The quantum defect of the 1s ns series around a charge 12 with an inner particle of mass 4 and charge −2

In atomic units and in the continuum, with a fixed centre, H = p₁²/8 + p₂²/2 − 24/r₁ − 12/r₂ + 2/r₁₂. Write its levels with L = 0 and even parity as −1152 + εₙ, for n = 1, 2, …, and bound εₙ.

Final and intermediate bounds are rounded outwards (lower ones down, upper ones up), with their coefficients rounded in the safe direction. Gaps come from the printed bounds.

1. Projection. Let P put particle 1 in e^(−96r), at −1152. States orthogonal to P lie above −288 − 72 = −360 even without repulsion. As ⟨r₁²⟩ = 1/3072 ≤ 0.0181², Pr₁₂P ≤ √(r² + 0.0181²)P, with r = r₂. By Cauchy–Schwarz 1/r₁₂ ≥ P(Pr₁₂P)⁻¹P, so the εₙ lie above the s levels of V = −12/r + 2/√(r² + 0.0181²).

2. Tangents. With y = r/0.0181, the repulsion is 0.0362f(y)/r², where f = y²/√(1 + y²). Its slope y(y² + 2)/(1 + y²)^(3/2) rises until y = √2 and then stays above 1, so f lies above its tangents of slope at most 1, whose coefficients are rounded down here. Each gives a Coulomb potential with a 1/r² term, which is solved by lowering ℓ and n by some δ. The rows include the best of six tangents tried.
At y = 8/15, the line 0.836y − 0.196 gives V ≥ −10.328/r − 0.00710/r², δ = 0.5 − √(0.5² − 0.0142) ≤ 0.0145 and ε₁ ≥ −10.328²/(2·0.9855²) ≥ −54.92.
At y = 3/4, the line 0.984y − 0.288 gives V ≥ −10.032/r − 0.0105/r², δ = 0.5 − √(0.5² − 0.021) ≤ 0.0215 and ε₁ ≥ −10.032²/(2·0.9785²) ≥ −52.56.
At y² = (√5 − 1)/2, the line y − 0.301 gives V ≥ −10/r − 0.0109/r², δ = 0.5 − √(0.5² − 0.0218) ≤ 0.0223 and ε₁ ≥ −10²/(2·0.9777²) ≥ −52.31.

3. Trial states. The cloud of e^(−96r) has the potential 1/r − (96 + 1/r)e^(−192r) < 1/r. So outer orbitals of charge 10 give εₙ ≤ −50/n², by min–max. For e^(−10r) the exponential term takes off a further 2·(5/53)³·(96 + 106) ≥ 0.33, so ε₁ ≤ −50 − 0.33 = −50.33.

Result: −52.31 ≤ ε₁ ≤ −50.33. Relative to the fully screened binding energy, 50, the gaps are 9.2% (slope 0.836), 4.5% (slope 0.984) and 4.0% (slope 1). Higher up, with the best of these lines each time:
−12.79 ≤ −10²/(2·1.9777²) ≤ ε₂ ≤ −25/2 = −12.5
−5.640 ≤ −10²/(2·2.9777²) ≤ ε₃ ≤ −50/9 ≤ −5.555
−2.018 ≤ −10²/(2·4.9777²) ≤ ε₅ ≤ −2
−0.12528 ≤ −10²/(2·19.9777²) ≤ ε₂₀ ≤ −1/8 = −0.125
Every member's quantum defect lies between 0 and 0.0223.